A donor with 23 nuclei, in a field

An electron spin 1/2 has H = 100 Sᶻ + Σ A S·I (model values, MHz) with 1 × ⁷⁵As (I = 3/2, A = 50), 2 × ²⁹Si (I = 1/2, A = 20), 4 × ²⁹Si (I = 1/2, A = 12), 4 × ²⁹Si (I = 1/2, A = 4) and 12 × ²⁹Si (I = 1/2, A = 2). Bound the lowest energy E at M = Sᶻ + Σ Iᶻ = −9, 0 and 7.

Bounds are rounded outwards (lower ones down, upper ones up), and the pieces' minima and the coefficients in Hψ/ψ are rounded down. Gains and percentages come from the printed bounds.

A star of bonds has no sign problem, so by Perron–Frobenius each group's total spin K is maximal in the lowest state, K = (3/2, 1, 2, 2, 6). Give each a piece A S·K + βSᶻ − μm, with m = Sᶻ + Kᶻ. These sum to H − μM if Σβ = 100 + 4μ, and then E ≥ μM + the sum of their minima. Their lower Breit–Rabi levels are −A/4 − μm − ½√(A²(K+½)² + 2Aβm + β²), or AK/2 ± β/2 − μm in the stretched states m = ±(K+½). With μ = 0, β = (59, 25, 12, 4, 0) gives E ≥ −82.108 − 27.500 − 22.210 − 7.404 − 7.000 = −146.222 at every M.

Barta's bound is E ≥ min Hψ/ψ for any ψ > 0, with the off-diagonal elements made negative. View a group as 2K qubits with n up, and take ψ = Π zⁿ. To the diagonal energy, flip-flops add −Σ|A|z(2K − n)/2 with the electron up, and −Σ|A|n/(2z) with it down.

M = −9. The basis state Sᶻ = −1/2, Kᶻ = (3/2, 0, −2, −2, −6) gives E ≤ −(100 + 50×3/2 − 12×2 − 4×2 − 2×6)/2 = −65.5. With μ = −5 the minima are:
  A = 50, β = 21, at m = 0: −12.5 − ½√(100² + 21²) ≥ −63.591
  A = 20, β = 17, at m = −1/2: −5 − 2.5 − ½√(30² − 340 + 17²) ≥ −22.069
  A = 12, β = 24, at m = −3/2: −3 − 7.5 − ½√(30² − 864 + 24²) ≥ −22.870
  A = 4, β = 8, at m = −3/2: −1 − 7.5 − ½√(10² − 96 + 8²) ≥ −12.624
  A = 2, β = 10, at m = −13/2 (stretched): 6 − 5 − 32.5 ≥ −31.500
So E ≥ −63.591 − 22.069 − 22.870 − 12.624 − 31.500 + 45 = −107.654. With z = (1.3, 0.75, 0.35, 0.094, 0.045), Hψ/ψ is at least:
  electron up, Σn = 3: −141.692 + 57.5n₁ + 17.5n₂ + 8.1n₃ + 2.188n₄ + 1.045n₅, least at (0, 0, 0, 0, 3): −138.557
  electron down, Σn = 4: 19.5 − 44.231n₁ − 23.334n₂ − 23.143n₃ − 23.277n₄ − 23.223n₅, least at (3, 1, 0, 0, 0): −136.527
So E ≥ −138.557 by Barta. Diagonalizing 98 states certifies [−88.33, −88.32], with ⟨Kᶻ⟩ ≈ (0.76, −0.13, −1.42, −1.95, −5.97).

M = 0. The basis state Sᶻ = −1/2, Kᶻ = (3/2, 1, 2, 2, −6) gives E ≤ −(100 + 50×3/2 + 20×1 + 12×2 + 4×2 − 2×6)/2 = −107.5. With μ = −1.4 the minima are:
  A = 50, β = 39, at m = 1: −12.5 + 1.4 − ½√(100² + 3900 + 39²) ≥ −73.191
  A = 20, β = 19, at m = 1/2: −5 + 0.7 − ½√(30² + 380 + 19²) ≥ −24.555
  A = 12, β = 8, at m = 3/2: −3 + 2.1 − ½√(30² + 288 + 8²) ≥ −18.592
  A = 4, β = 10, at m = 1/2: −1 + 0.7 − ½√(10² + 40 + 10²) ≥ −8.046
  A = 2, β = 18.4, at m = −9/2: −0.5 − 6.3 − ½√(13² − 331.2 + 18.4²) ≥ −13.441
So E ≥ −73.191 − 24.555 − 18.592 − 8.046 − 13.441 = −137.825. With z = (1.47, 1.47, 1.47, 1.47, 1), Hψ/ψ is at least:
  electron up, Σn = 12: −218.19 + 61.75n₁ + 24.7n₂ + 14.82n₃ + 4.94n₄ + 2n₅, least at (0, 0, 0, 0, 12): −194.19
  electron down, Σn = 13: 19.5 − 42.007n₁ − 16.803n₂ − 10.082n₃ − 3.361n₄ − 2n₅, least at (3, 2, 4, 4, 0): −193.899
So E ≥ −194.19 by Barta. Diagonalizing 598 states certifies [−118.5890, −118.5889], with ⟨Kᶻ⟩ ≈ (1.45, 0.99, 1.98, 1.95, −5.92).

M = 7. The basis state Sᶻ = −1/2, Kᶻ = (3/2, 1, 2, 2, 1) gives E ≤ −(100 + 50×3/2 + 20×1 + 12×2 + 4×2 + 2×1)/2 = −114.5. With μ = −0.6 the minima are:
  A = 50, β = 50, at m = 1: −12.5 + 0.6 − ½√(100² + 5000 + 50²) ≥ −78.044
  A = 20, β = 21.6, at m = 1/2: −5 + 0.3 − ½√(30² + 432 + 21.6²) ≥ −25.905
  A = 12, β = 10, at m = 3/2: −3 + 0.9 − ½√(30² + 360 + 10²) ≥ −20.540
  A = 4, β = 4, at m = 3/2: −1 + 0.9 − ½√(10² + 48 + 4²) ≥ −6.504
  A = 2, β = 12, at m = 3/2: −0.5 + 0.9 − ½√(13² + 72 + 12²) ≥ −9.411
So E ≥ −78.044 − 25.905 − 20.540 − 6.504 − 9.411 − 4.2 = −144.604. With z = (1.8, 1.8, 3.7, 13, 27), Hψ/ψ is at least:
  electron up, Σn = 19: −707.3 + 70n₁ + 28n₂ + 28.2n₃ + 28n₄ + 28n₅, least at (0, 2, 1, 4, 12): −175.1
  electron down, Σn = 20: 19.5 − 38.889n₁ − 15.556n₂ − 7.622n₃ − 2.154n₄ − 1.038n₅, least at (3, 2, 4, 4, 7): −174.649
So E ≥ −175.1 by Barta. Diagonalizing 254 states certifies [−125.232, −125.231], with ⟨Kᶻ⟩ ≈ (1.45, 0.98, 1.97, 1.93, 1.12).

Each bound's distance from the upper end of E's enclosure, relative to that end's gain below the basis state. The last two bounds optimize a log ψ that is quadratic in the n's:
M | gain | pieces | Barta | quadratic, lower | quadratic, upper
−9 | 22.82 | 85% | 220% | −90.16 (8.1%) | −88.20 (0.53%)
0 | 11.0889 | 173% | 682% | −121.29 (24%) | −118.5847 (0.038%)
7 | 10.731 | 181% | 465% | −127.64 (22%) | −125.218 (0.12%)